BeC⁸⁺ at a bond length of 0.24: a lower bound from the local energy of a Jastrow function, built term by term from a shortlist

Two electrons move around these fixed nuclei, with positions (x, y, z) in bohr:
  1: charge 6 at (0, 0, −0.055)
  2: charge 4 at (0, 0, 0.185)
E is the ground-state energy. In atomic units, without the constant repulsion between the nuclei, H = −∇²/2 + V, where ∇ acts on the coordinates of both electrons, u is the distance between them, and V is 1/u plus the sum over electrons and nuclei of −(charge)/(distance). Write Δ for ∇².
A variational calculation with many Gaussians gives −65.361, a little above E (computed). The task is to prove a lower bound without a basis set.

Terms that are alike share a coefficient, and are written as sums:
  Σ is over all the nuclei
  Σ_A is over nucleus 1
  Σ_B is over nucleus 2
  Σ_K is over the pair (1, 2), 0.24 apart
Inside a sum, a is an electron's distance from the first nucleus and b from the second. So |∇a| = 1 and Δa = 2/a, and c = ∇a·∇b is the cosine of the angle between the directions to the two nuclei. Also r² = x² + y² + z². A term for one electron stands for its sum over both.
Terms for both electrons depend on u and, inside a sum, on the electrons' distances a₁ and a₂ from the nucleus, on Hylleraas's coordinates s = a₁ + a₂ and t = a₁ − a₂, and on the scalar product h of their positions measured from it. In those terms p = a₁a₂, and c is instead h/p, the cosine of the angle between the electrons. Then
  |∇s|² = 2, |∇t|² = 2, |∇u|² = 2, |∇h|² = (s² + t²)/2, ∇s·∇t = 0, ∇s·∇u = s(1 − c)/u, ∇s·∇h = sc, ∇t·∇u = t(1 + c)/u, ∇t·∇h = −tc, ∇u·∇h = −u, Δs = 2s/p, Δt = −2t/p, Δu = 4/u, Δh = 0.
They may also use g = Σ(1/(0.02 + a²)) and v = z/√(0.05 + r²), with a subscript for the electron.

The local energy of φ = exp(−S) is
  W = Hφ/φ = V + ΔS/2 − |∇S|²/2.
For any state ψ, integration by parts gives ⟨ψ|H − W|ψ⟩ = ∫|∇ψ − ψ∇φ/φ|²/2 ≥ 0, so E ≥ inf W (Barta's inequality). Here S must be finite inside the region. It may have cusps, but no kink across a surface, which would add a delta function to W. W is concave in the coefficients of S, so optimizing them is a convex problem with one constraint for each configuration, and only a few constraints are active. Adding a multiple of f to S changes W at the rate Δf/2 − ∇S·∇f. It can raise the best bound by at most its coefficient times the sum of these rates, weighted by the active constraints' Lagrange multipliers. Limits are for ε → 0⁺. Where W diverges, the constraint is that its leading coefficient is not negative, and the rates are those of that coefficient. The rates use the printed coefficients. Multipliers and optimized values are only computed. The multipliers add up to 1, apart from those where W diverges, and negligible ones are left out. “Proved” means that W ≥ the bound was verified for all configurations by interval arithmetic on boxes, with 1/r as a coordinate far away, and with each pole bounded through its coefficient. In six dimensions that is costly, so only the last S is proved. To keep it affordable, the optimization holds the coefficient of each pole at a nucleus above 0.072, and that of 1/u above 0.15. The proved bound is rounded down, and the gaps and the final percentage come from the printed energies.

Start with S = α Σ_A(a) + β Σ_B(a), a product of orbitals on all the nuclei. W's poles at the nuclei must not be negative, so α ≥ 6 and β ≥ 4. But far away all the ∇a are parallel, so |∇S|² tends to at least 200, and the best bound is only −100. S needs each cusp only near its own nucleus.

The first new term comes from a scan of logarithms and reciprocals of sums over the nuclei, with constants sized from the charges and the variational calculation. Every candidate in turn is added, with all the coefficients roughly optimized, and one is picked by how much of the gap to the computed E it closes, with a penalty for its length. The other candidates shown are sampled afterwards, favouring those that gain, but leaving out any that beat it or nearly tie. The numbers shown come from optimizing every table again, more thoroughly, after the whole search.

Round 1. About 60 candidates are tried for a term γf, including these:
  f = ln(Σ(exp(−3a))), for which, with m for the sum, ∇m = Σ((−3 exp(−3a))∇a), Δm = Σ((9 − 6/a) exp(−3a)) and Δf = Δm/m − |∇m|²/m².
  f = ln(Σ(1/(1 + a)⁴)), for which, with m for the sum, ∇m = Σ((−4/(1 + a)⁵)∇a), Δm = Σ(20/(1 + a)⁶ − 8/(a(1 + a)⁵)) and Δf = Δm/m − |∇m|²/m².
  f = ln(Σ(1/(1 + a))), for which, with m for the sum, ∇m = Σ((−1/(1 + a)²)∇a), Δm = Σ(2/(1 + a)³ − 2/(a(1 + a)²)) and Δf = Δm/m − |∇m|²/m².
  f = ln(2 Σ_A(exp(−3a)) + Σ_B(exp(−3a))).
  f = ln(Σ(1/(1 + a)²)), for which, with m for the sum, ∇m = Σ((−2/(1 + a)³)∇a), Δm = Σ(6/(1 + a)⁴ − 4/(a(1 + a)³)) and Δf = Δm/m − |∇m|²/m².
With all the coefficients optimized again:
  f | best γ | bound
  ln(Σ(exp(−3a))) | −2.6 | −68.9
  ln(Σ(1/(1 + a)⁴)) | −1.8 | −73.0
  ln(Σ(1/(1 + a))) | −18 | −78.8
  ln(2 Σ_A(exp(−3a)) + Σ_B(exp(−3a))) | −2.9 | −68.3
  ln(Σ(1/(1 + a)²)) | −5.8 | −75.5
Keep ln(2 Σ_A(exp(−3a)) + Σ_B(exp(−3a))), so that S = α Σ_A(a) + β Σ_B(a) + γ ln(2 Σ_A(exp(−3a)) + Σ_B(exp(−3a))).
The optimum has γ ≈ −2.89, β ≈ −0.211 and α ≈ −0.869, and before rounding gives inf W ≈ −68.29 (computed), which leaves a gap of 2.9 to the computed E.
At the optimum, the active constraint is:
  (1) electron 1 at (0.11, 0, −0.06), 0.11 from nucleus 1; electron 2 at (−0.15, 0, 0.19), 0.15 from nucleus 2; u ≈ 0.36: multiplier 1

Later terms often gain nothing until others are there, so a larger search, which is not shown, first makes a shortlist. From about 230 simple terms, sized in the same way, it adds many to S, picking each to reduce the mean square of W's shortfall below a goal near the computed E. It then drops the least useful of them until nine are left, and repeats the adding and dropping twice more.
The later rounds go back to the S of round 1, and only decide in what order to add these terms, and when to stop. Each optimizes roughly with every unused one, then fully with the three that look best, and keeps the best of those. Their pairs are tried too, and the best pair is kept instead if it does clearly better and none of the three gains much alone. Only then are the pairs shown, without near-ties. A few other terms are drawn at random for comparison. They are never kept, and are left out if they nearly tie with the best of the three, or beat it.

Round 2. The shortlist has nine candidates for a term δf, and these look best:
  f = u/(0.5 + u), Δf = 4/(u(0.5 + u)) − 8/(0.5 + u)² + 4u/(0.5 + u)³.
  f = u/(0.3 + u), Δf = 4/(u(0.3 + u)) − 8/(0.3 + u)² + 4u/(0.3 + u)³.
  f = Σ_K(ab/(0.5 + a + b)), Δf = Σ_K(2a/(b(0.5 + a + b)) + 2b/(a(0.5 + a + b)) + 2c/(0.5 + a + b) − 2a(2 + c)/(0.5 + a + b)² − 2b(2 + c)/(0.5 + a + b)² + 4ab(1 + c)/(0.5 + a + b)³).
Another, for comparison:
  f = Σ_B(t²/(1 + s)), Δf = Σ_B(4/(1 + s) − 4t²/(p(1 + s)) − 2st²/(p(1 + s)²) + 4t²/(1 + s)³).
With all the coefficients optimized again:
  f | rate at (1) | best δ | bound
  u/(0.5 + u) | −6.3 | −0.21 | −67.18
  u/(0.3 + u) | −6.9 | −0.13 | −67.41
  Σ_K(ab/(0.5 + a + b)) | 0.47 | 1.4 | −67.84
  Σ_B(t²/(1 + s)) | 1.1 | 0.048 | −68.23
Keep u/(0.5 + u), so that S = α Σ_A(a) + β Σ_B(a) + γ ln(2 Σ_A(exp(−3a)) + Σ_B(exp(−3a))) + δu/(0.5 + u).
The optimum has δ ≈ −0.213, γ ≈ −2.89, β ≈ −0.179 and α ≈ −0.809, and before rounding gives inf W ≈ −67.18 (computed), which leaves a gap of 1.8.
At the optimum, the active constraints are:
  (1) electron 1 at (0.102, 0, −0.045), 0.10 from nucleus 1; electron 2 at (0.161, 0, 0.225), 0.17 from nucleus 2; u ≈ 0.28: multiplier 1
  (2) electron 1 at (0.13, 0, −0.02), 0.13 from nucleus 1; electron 2 at (0.13 + 0.5ε, −0.5ε, −0.02 − 0.7ε), 0.13 from nucleus 1; u → 0: εW → 4.02δ + 1.01 (to three digits), multiplier 0.058

Round 3. The shortlist has eight candidates for a term ηf, and these look best:
  f = Σ_B(t²/(0.3 + s + u)²), Δf = Σ_B(4/(0.3 + s + u)² − 4t²/(p(0.3 + s + u)²) − 8t²(2 + c)/(u(0.3 + s + u)³) − 4st²/(p(0.3 + s + u)³) + 12st²(1 − c)/(u(0.3 + s + u)⁴) + 24t²/(0.3 + s + u)⁴).
  f = Σ(t²/(0.3 + s)³), Δf = Σ(4/(0.3 + s)³ − 4t²/(p(0.3 + s)³) − 6st²/(p(0.3 + s)⁴) + 24t²/(0.3 + s)⁵).
  f = Σ_K(ab/(0.5 + a + b)).
Others, for comparison:
  f = Σ_K(ln(0.1 + ab)), Δf = Σ_K(2a/(b(0.1 + ab)) + 2b/(a(0.1 + ab)) + 2c/(0.1 + ab) − a²/(0.1 + ab)² − b²/(0.1 + ab)² − 2abc/(0.1 + ab)²).
  f = z²/(0.03 + r²), Δf = 2/(0.03 + r²) − 14z²/(0.03 + r²)² + 8r²z²/(0.03 + r²)³.
  f = v₁v₂.
With all the coefficients optimized again:
  f | rates at (1), (2) | weighted sum | best η | bound
  Σ_B(t²/(0.3 + s + u)²) | 2.1, 0 | 2.1 | 0.15 | −66.90
  Σ(t²/(0.3 + s)³) | 6.7, 0 | 6.7 | 0.026 | −67.02
  Σ_K(ab/(0.5 + a + b)) | 0.31, 0 | 0.31 | 0.90 | −67.01
  Σ_K(ln(0.1 + ab)) | 2.5, 0 | 2.5 | 0.080 | −67.07
  z²/(0.03 + r²) | 6.1, 0 | 6.1 | 0.018 | −67.11
  v₁v₂ | 7.2, 0 | 7.2 | 0.028 | −67.02
Keep Σ_B(t²/(0.3 + s + u)²), so that S = α Σ_A(a) + β Σ_B(a) + γ ln(2 Σ_A(exp(−3a)) + Σ_B(exp(−3a))) + δu/(0.5 + u) + η Σ_B(t²/(0.3 + s + u)²).
The optimum has η ≈ 0.151, δ ≈ −0.195, γ ≈ −2.93, β ≈ −0.204 and α ≈ −0.923, and before rounding gives inf W ≈ −66.9 (computed), which leaves a gap of 1.5.
At the optimum, the active constraints are:
  (1) electron 1 at (0.114, 0, 0.185), 0.11 from nucleus 2; electron 2 at (0.112, 0, −0.077), 0.11 from nucleus 1; u ≈ 0.26: multiplier 0.58
  (2) electron 1 at (0.09, 0, −0.03), 0.093 from nucleus 1; electron 2 at (0.39, 0, 0.13), 0.39 from nucleus 2; u ≈ 0.34: multiplier 0.41
  (3) electron 1 at (0.15, 0, −0.04), 0.15 from nucleus 1; electron 2 at (−0.2, 0, 0.15), 0.20 from nucleus 2; u ≈ 0.40: multiplier 0.01

Round 4. The shortlist has seven candidates for a term ζf, and these look best:
  f = Σ_A(ln(0.1 + a²)), Δf = Σ_A(6/(0.1 + a²) − 4a²/(0.1 + a²)²).
  f = Σ_K(ab/(0.5 + a + b)).
  f = Σ(t²/(0.3 + s + u)²), Δf = Σ(4/(0.3 + s + u)² − 4t²/(p(0.3 + s + u)²) − 8t²(2 + c)/(u(0.3 + s + u)³) − 4st²/(p(0.3 + s + u)³) + 12st²(1 − c)/(u(0.3 + s + u)⁴) + 24t²/(0.3 + s + u)⁴).
Others, for comparison:
  f = Σ(h/(0.3 + s)²), Δf = Σ(−4hs/(p(0.3 + s)³) − 4sc/(0.3 + s)³ + 12h/(0.3 + s)⁴).
  f = Σ_B(t²/(0.2 + s + u)²), Δf = Σ_B(4/(0.2 + s + u)² − 4t²/(p(0.2 + s + u)²) − 8t²(2 + c)/(u(0.2 + s + u)³) − 4st²/(p(0.2 + s + u)³) + 12st²(1 − c)/(u(0.2 + s + u)⁴) + 24t²/(0.2 + s + u)⁴).
  f = Σ_A(ln(0.2 + s + u)), Δf = Σ_A(4/(u(0.2 + s + u)) + 2s/(p(0.2 + s + u)) − 4/(0.2 + s + u)² − 2s(1 − c)/(u(0.2 + s + u)²)).
With all the coefficients optimized again:
  f | rates at (1), (2), (3) | weighted sum | best ζ | bound
  Σ_A(ln(0.1 + a²)) | 6.6, 0.34, −2.2 | 3.9 | 0.034 | −66.826
  Σ_K(ab/(0.5 + a + b)) | 1.1, −0.89, −0.70 | 0.27 | 0.49 | −66.832
  Σ(t²/(0.3 + s + u)²) | 0.98, −4.8, 3.0 | −1.4 | −0.039 | −66.876
  Σ(h/(0.3 + s)²) | −3.4, −9.3, 9.9 | −5.7 | −0.013 | −66.849
  Σ_B(t²/(0.2 + s + u)²) | 0.057, −0.033, 1.8 | 0.038 | no gain (meaning under about 1% of what is left to gain)
  Σ_A(ln(0.2 + s + u)) | −2.2, 2.3, −14 | −0.47 | no gain
Some pairs, as ζf + κg:
  f | g | best ζ, κ | bound
  Σ_A(ln(0.1 + a²)) | Σ_K(ab/(0.5 + a + b)) | 0.031, 0.34 | −66.80
  Σ_K(ab/(0.5 + a + b)) | Σ(t²/(0.3 + s + u)²) | 1.4, −0.17 | −66.57
  Σ_A(ln(0.1 + a²)) | Σ(t²/(0.3 + s + u)²) | 0.033, −0.040 | −66.74
Keep Σ_K(ab/(0.5 + a + b)) and Σ(t²/(0.3 + s + u)²), so that S = α Σ_A(a) + β Σ_B(a) + γ ln(2 Σ_A(exp(−3a)) + Σ_B(exp(−3a))) + δu/(0.5 + u) + η Σ_B(t²/(0.3 + s + u)²) + ζ Σ_K(ab/(0.5 + a + b)) + κ Σ(t²/(0.3 + s + u)²).
The optimum has κ ≈ −0.174, ζ ≈ 1.4, η ≈ 0.198, δ ≈ −0.213, γ ≈ −2.44, β ≈ 0.0235 and α ≈ −0.268, and before rounding gives inf W ≈ −66.57 (computed), which leaves a gap of 1.2.
At the optimum, the active constraints are:
  (1) electron 1 at (0.104, 0.001, −0.043), 0.10 from nucleus 1; electron 2 at (−0.113, 0, 0.416), 0.26 from nucleus 2; u ≈ 0.51: multiplier 0.636
  (2) electron 1 at (0.093, 0, 0.138), 0.10 from nucleus 2; electron 2 at (0.104, 0, −0.063), 0.10 from nucleus 1; u ≈ 0.20: multiplier 0.29
  (3) electron 1 at (0.103, 0, −0.062), 0.10 from nucleus 1; electron 2 at (0.094, 0, 0.136), 0.11 from nucleus 2; u ≈ 0.20: multiplier 0.07
  (4) electron 1 at (−0.03, 0.04, −0.02), 0.061 from nucleus 1; electron 2 at (0.6/ε, 0, −0.8/ε), far away: multiplier 0.004
  (5) electron 1 at (0.08, 0, −0.03), 0.084 from nucleus 1; electron 2 at (0.08 + 0.6ε, −0.8ε, 0.3ε − 0.03), 0.084 from nucleus 1; u → 0: εW → 3.83δ + 0.958 (to three digits), multiplier 0.45

Round 5. The shortlist has five candidates for a term νf, and these look best:
  f = Σ(t²/(0.3 + s)³).
  f = Σ_A(ln(0.1 + a²)).
  f = (g₁ − g₂)²/(0.3 + u).
Another, for comparison:
  f = Σ_A(ln(0.5 + a)), Δf = Σ_A(2/(a(0.5 + a)) − 1/(0.5 + a)²).
With all the coefficients optimized again:
  f | rates at (1), (2), (3), (4), (5) | weighted sum | best ν | bound
  Σ(t²/(0.3 + s)³) | 1.8, 6.4, 6.7, 0, 0 | 3.5 | 0.033 | −66.48
  Σ_A(ln(0.1 + a²)) | −3.4, 18, 18, 22, 0 | 4.4 | 0.033 | −66.49
  (g₁ − g₂)²/(0.3 + u) | 57000, 230000, 230000, 0, 0 | 120000 | 0.0000019 | −66.47
  Σ_A(ln(0.5 + a)) | −1.95, 3.68, 3.91, 18.8, 0 | 0.18 | no gain
Some pairs, as νf + τg:
  f | g | best ν, τ | bound
  (g₁ − g₂)²/(0.3 + u) | Σ_A(ln(0.1 + a²)) | 0.0000021, 0.022 | −66.43
  (g₁ − g₂)²/(0.3 + u) | Σ(t²/(0.3 + s)³) | 0.0000020, 0.054 | −66.41
  Σ(t²/(0.3 + s)³) | Σ_A(ln(0.1 + a²)) | 0.030, 0.024 | −66.43
Keep (g₁ − g₂)²/(0.3 + u) and Σ(t²/(0.3 + s)³), so that S = α Σ_A(a) + β Σ_B(a) + γ ln(2 Σ_A(exp(−3a)) + Σ_B(exp(−3a))) + δu/(0.5 + u) + η Σ_B(t²/(0.3 + s + u)²) + ζ Σ_K(ab/(0.5 + a + b)) + κ Σ(t²/(0.3 + s + u)²) + ν(g₁ − g₂)²/(0.3 + u) + τ Σ(t²/(0.3 + s)³).
The optimum has τ ≈ 0.0543, ν ≈ 0.00000198, κ ≈ −0.395, ζ ≈ 1.35, η ≈ 0.237, δ ≈ −0.212, γ ≈ −2.48, β ≈ −0.0187 and α ≈ −0.303, and before rounding gives inf W ≈ −66.41 (computed), which leaves a gap of 1.0.

Round 6. The shortlist has three candidates for a term ξf:
  f = u/(0.3 + u).
  f = z²/(0.03 + r²)², Δf = 2/(0.03 + r²)² − 28z²/(0.03 + r²)³ + 24r²z²/(0.03 + r²)⁴.
  f = Σ_A(ln(0.1 + a²)).
Others, for comparison:
  f = Σ_B(t²/(0.2 + s)), Δf = Σ_B(4/(0.2 + s) − 4t²/(p(0.2 + s)) − 2st²/(p(0.2 + s)²) + 4t²/(0.2 + s)³).
  f = Σ_A(a²/(0.5 + a)), Δf = Σ_A(6/(0.5 + a) − 6a/(0.5 + a)² + 2a²/(0.5 + a)³).
  f = ln(10 Σ_A(exp(−12a)) + Σ_B(exp(−12a))).
With all the coefficients optimized again:
  f | best ξ | bound
  u/(0.3 + u) | 0.087 | −66.22
  z²/(0.03 + r²)² | 0.00037 | −66.35
  Σ_A(ln(0.1 + a²)) | 0.026 | −66.36
  Σ_B(t²/(0.2 + s)) | no gain
  Σ_A(a²/(0.5 + a)) | no gain
  ln(10 Σ_A(exp(−12a)) + Σ_B(exp(−12a))) | −0.014 | −66.39
Keep u/(0.3 + u), so that S = α Σ_A(a) + β Σ_B(a) + γ ln(2 Σ_A(exp(−3a)) + Σ_B(exp(−3a))) + δu/(0.5 + u) + η Σ_B(t²/(0.3 + s + u)²) + ζ Σ_K(ab/(0.5 + a + b)) + κ Σ(t²/(0.3 + s + u)²) + ν(g₁ − g₂)²/(0.3 + u) + τ Σ(t²/(0.3 + s)³) + ξu/(0.3 + u).
The optimum has ξ ≈ 0.0872, τ ≈ 0.0637, ν ≈ 0.00000224, κ ≈ −0.386, ζ ≈ 1.13, η ≈ 0.182, δ ≈ −0.352, γ ≈ −2.52, β ≈ −0.0168 and α ≈ −0.332, and before rounding gives inf W ≈ −66.22 (computed), which leaves a gap of 0.86.
At the optimum, the active constraints are:
  (1) electron 1 at (0.085, 0, −0.043), 0.086 from nucleus 1; electron 2 at (−0.195, 0, 0.29), 0.22 from nucleus 2; u ≈ 0.44: multiplier 0.45
  (2) electron 1 at (0.134, 0, −0.045), 0.13 from nucleus 1; electron 2 at (0.163, 0, 0.105), 0.18 from nucleus 2; u ≈ 0.15: multiplier 0.18
  (3) electron 1 at (−0.1, 0, −0.04), 0.10 from nucleus 1; electron 2 at (3.6, 0, 0.7), 3.6 from nucleus 2; u ≈ 3.8: multiplier 0.17
  (4) electron 1 at (0.056, 0, 0.183), 0.056 from nucleus 2; electron 2 at (0.188, 0, −0.063), 0.19 from nucleus 1; u ≈ 0.28: multiplier 0.13
  (5) electron 1 at (0.06, 0.07, −0.02), 0.099 from nucleus 1; electron 2 at (0.15, 0, 0.01), 0.16 from nucleus 1; u ≈ 0.12: multiplier 0.07

Round 7. The shortlist has two candidates for a term θf:
  f = Σ_A(ln(0.1 + a²)).
  f = z²/(0.03 + r²)².
Others, for comparison:
  f = Σ_A(h/(0.3 + s)²), Δf = Σ_A(−4hs/(p(0.3 + s)³) − 4sc/(0.3 + s)³ + 12h/(0.3 + s)⁴).
  f = v₁v₂.
  f = Σ_A(a²/(0.5 + a)).
With all the coefficients optimized again:
  f | rates at (1), (2), (3), (4), (5) | weighted sum | best θ | bound
  Σ_A(ln(0.1 + a²)) | 2.5, 6.9, 10, 0.24, 21 | 5.6 | 0.028 | −66.12
  z²/(0.03 + r²)² | 380, 320, 360, −350, 960 | 310 | 0.00036 | −66.15
  Σ_A(h/(0.3 + s)²) | 3.7, −5.1, 1.5, −1.7, −5.3 | 0.41 | no gain
  v₁v₂ | 7.4, 3.8, 1.5, 8.1, 0.17 | 5.3 | 0.011 | −66.18
  Σ_A(a²/(0.5 + a)) | 0.074, 1.4, −5.1, 0.54, 3.5 | −0.27 | −0.085 | −66.20
Keep Σ_A(ln(0.1 + a²)), so that S = α Σ_A(a) + β Σ_B(a) + γ ln(2 Σ_A(exp(−3a)) + Σ_B(exp(−3a))) + δu/(0.5 + u) + η Σ_B(t²/(0.3 + s + u)²) + ζ Σ_K(ab/(0.5 + a + b)) + κ Σ(t²/(0.3 + s + u)²) + ν(g₁ − g₂)²/(0.3 + u) + τ Σ(t²/(0.3 + s)³) + ξu/(0.3 + u) + θ Σ_A(ln(0.1 + a²)).
The optimum has θ ≈ 0.0278, ξ ≈ 0.119, τ ≈ 0.0567, ν ≈ 0.00000178, κ ≈ −0.383, ζ ≈ 1.37, η ≈ 0.225, δ ≈ −0.395, γ ≈ −2.47, β ≈ 0.00134 and α ≈ −0.325, and before rounding gives inf W ≈ −66.12 (computed), which leaves a gap of 0.76.
At the optimum, the active constraints with the largest multipliers, apart from those where W diverges, are:
  (1) electron 1 at (0.161, 0, −0.047), 0.16 from nucleus 1; electron 2 at (0.164, 0, 0.16), 0.17 from nucleus 2; u ≈ 0.21: multiplier 0.32
  (2) electron 1 at (0.073, 0, −0.028), 0.078 from nucleus 1; electron 2 at (−0.202, 0, 0.385), 0.28 from nucleus 2; u ≈ 0.50: multiplier 0.31
  (3) electron 1 at (0.15, 0, −0.06), 0.15 from nucleus 1; electron 2 at (−0.14, 0, 0.37), 0.23 from nucleus 2; u ≈ 0.52: multiplier 0.23
  (4) electron 1 at (0.04, 0, 0.02), 0.085 from nucleus 1; electron 2 at (0.13, 0, −0.03), 0.13 from nucleus 1; u ≈ 0.10: multiplier 0.09

Round 8. The shortlist has one candidate for a term ωf:
  f = z²/(0.03 + r²)².
Others, for comparison:
  f = Σ(t²/(1 + s)²), Δf = Σ(4/(1 + s)² − 4t²/(p(1 + s)²) − 4st²/(p(1 + s)³) + 12t²/(1 + s)⁴).
  f = ln(Σ(1/(0.01 + a²))), for which, with m for the sum, ∇m = Σ((−2a/(0.01 + a²)²)∇a), Δm = Σ(8a²/(0.01 + a²)³ − 6/(0.01 + a²)²) and Δf = Δm/m − |∇m|²/m².
  f = Σ(h/(0.2 + s)²), Δf = Σ(−4hs/(p(0.2 + s)³) − 4sc/(0.2 + s)³ + 12h/(0.2 + s)⁴).
  f = ln(Σ(1/(0.1 + a))), for which, with m for the sum, ∇m = Σ((−1/(0.1 + a)²)∇a), Δm = Σ(2/(0.1 + a)³ − 2/(a(0.1 + a)²)) and Δf = Δm/m − |∇m|²/m².
With all the coefficients optimized again:
  f | best ω | bound
  z²/(0.03 + r²)² | 0.00046 | −66.00
  Σ(t²/(1 + s)²) | no gain
  ln(Σ(1/(0.01 + a²))) | 0.0011 | −66.12
  Σ(h/(0.2 + s)²) | no gain
  ln(Σ(1/(0.1 + a))) | no gain
Keep z²/(0.03 + r²)², so that S = α Σ_A(a) + β Σ_B(a) + γ ln(2 Σ_A(exp(−3a)) + Σ_B(exp(−3a))) + δu/(0.5 + u) + η Σ_B(t²/(0.3 + s + u)²) + ζ Σ_K(ab/(0.5 + a + b)) + κ Σ(t²/(0.3 + s + u)²) + ν(g₁ − g₂)²/(0.3 + u) + τ Σ(t²/(0.3 + s)³) + ξu/(0.3 + u) + θ Σ_A(ln(0.1 + a²)) + ωz²/(0.03 + r²)².
The optimum has ω ≈ 0.000456, θ ≈ 0.0445, ξ ≈ 0.107, τ ≈ 0.0621, ν ≈ 0.00000117, κ ≈ −0.349, ζ ≈ 1.53, η ≈ 0.16, δ ≈ −0.386, γ ≈ −2.47, β ≈ −0.0535 and α ≈ −0.375, and before rounding gives inf W ≈ −66 (computed), which leaves a gap of 0.64.

With the coefficients rounded one at a time, optimizing the rest again, and with room left for the interval arithmetic,
  S = −0.442 Σ_A(a) − 0.077 Σ_B(a) − 2.5 ln(2 Σ_A(exp(−3a)) + Σ_B(exp(−3a))) − 0.37u/(0.5 + u) + 0.16 Σ_B(t²/(0.3 + s + u)²) + 1.5 Σ_K(ab/(0.5 + a + b)) − 0.34 Σ(t²/(0.3 + s + u)²) + 0.000001(g₁ − g₂)²/(0.3 + u) + 0.06 Σ(t²/(0.3 + s)³) + 0.1u/(0.3 + u) + 0.044 Σ_A(ln(0.1 + a²)) + 0.00045z²/(0.03 + r²)²
is proved to give E ≥ −66.06. Without the electrons' repulsion the energy would be −69.54 (computed), so the bound recovers about 83% of what the repulsion adds.